Dicke model of 20 qubits with a direct dipole coupling

N = 20 qubits with Pauli matrices X, Y, Z couple to an untruncated mode through q = a + a† and y = ΣXᵢ/√N. In units of a's quantum,
H = a†a + 0.25ΣZᵢ + 0.5qy − 0.25y².
Enclose the ground energy E over all spin sectors, and ⟨q²⟩.

Bounds are rounded outwards (lower ones down, upper ones up), and product states' energies are rounded up. Gaps come from the printed numbers.

With |A|² = A†A, a†a = |a − a†|²/4 + q²/4 − 1/2, so the commuting coordinates x = (q, y) have the potential xᵀKx/4, with K = [1, 1; 1, −1]. The qubits' splitting is Δ = 0.5. If their total spin were an oscillator (Holstein–Primakoff), the squared frequencies would be the eigenvalues of diag(1, 0.5)(K + diag(0, 0.5)), so z² − 0.75z − 0.75 = 0 and z ≈ −0.569, 1.32. A negative root means that ⟨X⟩ = 0 is unstable at large N, so there is no estimate. A product state with ⟨X⟩ = 0.967, and each mode in its best Gaussian state, gives E ≤ −10.64099. Ritz's method on 1701 permutation-symmetric states about it gives E ≤ −10.64708, a gain of C ≈ 0.00609.

From below, subtract |A|²/4 for one operator A on each mode and each qubit, as if the ground state were a Gaussian in x.
For a: A = (a − a†) + 0.994q + 0.995y. Its commutator leaves (0.994 − 1)/2 = −0.003.
For a qubit: A = −icY + 1.415(X − y/√20) + (0.101q + 0.107y)/√20. Its own X has the weight 1.415 + (0.107 − 1.415)/20 = 1.3496, so c = 0.5/1.3496 ≈ 0.37048 makes the commutator supply 0.25Z. In the sum over the group, Σ(X − y/√N)² = N − y² and its cross terms cancel, so the group costs 20(c² + 1.415²)/4 ≤ 10.69741.
Let W's rows be the linear forms in x that end each A. What is left of K is
K + diag(0, 1.415²) − WᵀW = [0.001763, 0.000163; 0.000163, 0.000751].
That is positive semidefinite, with the nonzero pivots 0.0018, 7.4e-4, so E ≥ −0.003 − 10.69741 = −10.70041.

With more digits, and with parts of W left out:
restriction | lower bound | gap/C | time
no x in the mode's A (adiabatic) | −11.144 | 82 | 9 ms
W diagonal | −11.179 | 87 | 9 ms
no q in the qubits' A | −10.693 | 7.5 | 9 ms
no y in the mode's A | −11.131 | 79 | 9 ms
no restriction | −10.68977 | 7.0 | 9 ms

Re-optimized squares give H + 0.05q² ≥ −9.87166 and H − 0.01q² ≥ −10.89408. Subtracting E ≤ −10.64708 and dividing shows 15.5084 ≤ ⟨q²⟩ ≤ 24.7 in the ground state, where a's vacuum has 1.

With one thing changed, and C taken afresh in each row:
change | product state's ⟨X⟩ | its energy | oscillator estimate | E | gap/C
mode–qubit couplings × 0.25 | 0.87 | −6.5470 | unstable | [−6.6139, −6.5538] | 8.8
× 0.5 | 0.909 | −7.2916 | unstable | [−7.3547, −7.2991] | 7.4
× 0.75 | 0.944 | −8.6389 | unstable | [−8.6956, −8.6461] | 6.9
× 1.5 | 0.988 | −16.6405 | unstable | [−16.6748, −16.6440] | 8.8
× 2 | 0.995 | −25.2524 | unstable | [−25.2764, −25.2542] | 12
each N × 4 | 0.968 | −42.5157 | unstable | [−42.5616, −42.5213] | 7.2
each N × 20 | 0.968 | −212.5155 | unstable | [−212.5609, −212.5211] | 7.1